Anticommutation bounds for Ising bonds with mixed axes in a field on a 12-site fragment of the triangular lattice

With Pauli matrices X, Y, Z on 12 sites, H is the sum of
−XᵢXⱼ on i–j = 1–2, 2–5, 3–9, 4–10, 8–11, 11–12
−ZᵢZⱼ on i–j = 2–6, 3–8, 4–5, 5–6, 5–10, 6–7, 7–8, 7–11, 8–9
−Zᵢ on every site
Bound its lowest eigenvalue E₀.

Bounds, including those on the stars' eigenvalues, are rounded outwards (lower ones down, upper ones up). Percentages come from the printed bounds.

The 27 terms alone give E₀ ≥ −27×1 = −27. If strings P anticommute in pairs, (Σ cP)² = Σ c². Split H into such groups, and add up their minima:
  −X₁X₂ − Z₁ ≥ −√2
  −X₂X₅ − Z₅Z₆ ≥ −√2
  −X₃X₉ − Z₃ ≥ −√2
  −X₄X₁₀ − Z₄ ≥ −√2
  −X₈X₁₁ − Z₇Z₈ ≥ −√2
  −X₁₁X₁₂ − Z₁₂ ≥ −√2
  the 15 terms left, one by one, ≥ −15
So E₀ ≥ −6×√2 − 15×1 ≥ −23.486.

Halving some terms between two groups does better:
  −0.5X₁X₂ − Z₂Z₆ ≥ −√1.25
  −0.5X₁X₂ − Z₂ ≥ −√1.25
  −0.5X₂X₅ − Z₄Z₅ ≥ −√1.25
  −0.5X₂X₅ − Z₅ ≥ −√1.25
  −0.5X₃X₉ − Z₃ ≥ −√1.25
  −0.5X₃X₉ − Z₉ ≥ −√1.25
  −0.5X₄X₁₀ − Z₅Z₁₀ ≥ −√1.25
  −0.5X₄X₁₀ − Z₄ ≥ −√1.25
  −0.5X₈X₁₁ − Z₃Z₈ ≥ −√1.25
  −0.5X₈X₁₁ − Z₇Z₈ ≥ −√1.25
  −0.5X₁₁X₁₂ − Z₇Z₁₁ ≥ −√1.25
  −0.5X₁₁X₁₂ − Z₁₁ ≥ −√1.25
  the 9 terms left, one by one, ≥ −9
So E₀ ≥ −12×√1.25 − 9×1 ≥ −22.417.

Or split H into stars, each with the field on a site and half of each of its bonds. Their lowest eigenvalues are at least −1.119 for {1,12}, −1.803 for {2,11}, −1.582 for {3,4,9,10}, −2.55 for {5,8} and −2.5 for {6,7}, so E₀ ≥ −22.272.

From above, take a stabilizer state with Z₁ = Z₂ = Z₃ = Z₄ = Z₅ = Z₆ = Z₇ = Z₈ = Z₉ = Z₁₀ = Z₁₁ = Z₁₂ = +1. Then Z₂Z₆ = Z₂·Z₆ = +1, Z₃Z₈ = Z₃·Z₈ = +1, Z₄Z₅ = Z₄·Z₅ = +1, Z₅Z₆ = Z₅·Z₆ = +1, Z₅Z₁₀ = Z₅·Z₁₀ = +1, Z₆Z₇ = Z₆·Z₇ = +1, Z₇Z₈ = Z₇·Z₈ = +1, Z₇Z₁₁ = Z₇·Z₁₁ = +1 and Z₈Z₉ = Z₈·Z₉ = +1. The other 6 terms average 0, as each anticommutes with one of these (X₁X₂ with Z₁, X₂X₅ with Z₂, X₃X₉ with Z₃, X₄X₁₀ with Z₄, X₈X₁₁ with Z₈, X₁₁X₁₂ with Z₁₁). So E₀ ≤ −21×1 = −21.

A Lanczos vector on 4096 states certifies E₀ ≤ −21.74429. Relative to that upper bound, the groups are 3.1% off, the stars 2.4% and the stabilizer state 3.4%. A moment bound minimizes ⟨H⟩ requiring only ⟨O†O⟩ ≥ 0, for O in the span of 1 and:
  the 36 single Paulis (39 moments after symmetry): E₀ ≥ −22.290, 2.5% off
  the 27 terms, knowing only which anticommute (Lovász): E₀ ≥ −21.974, 1.1% off
  the terms, with their true products (117 moments): E₀ ≥ −21.855, 0.51% off
  + all strings on a site or bond (288 moments, 0.1 s): E₀ ≥ −21.74430, <0.001% off
  + products of touching terms (420 moments, 0.2 s): E₀ ≥ −21.74430, <0.001% off
  + products of any two terms (2186 moments, 21 s): E₀ ≥ −21.74430, <0.001% off

Uncertified means of each type of term:
term | Lovász | last relaxation | a ground state
XX | 0.316 | 0.246 | 0.246
ZZ | 0.955 | 0.962 | 0.962
Z | 0.957 | 0.967 | 0.967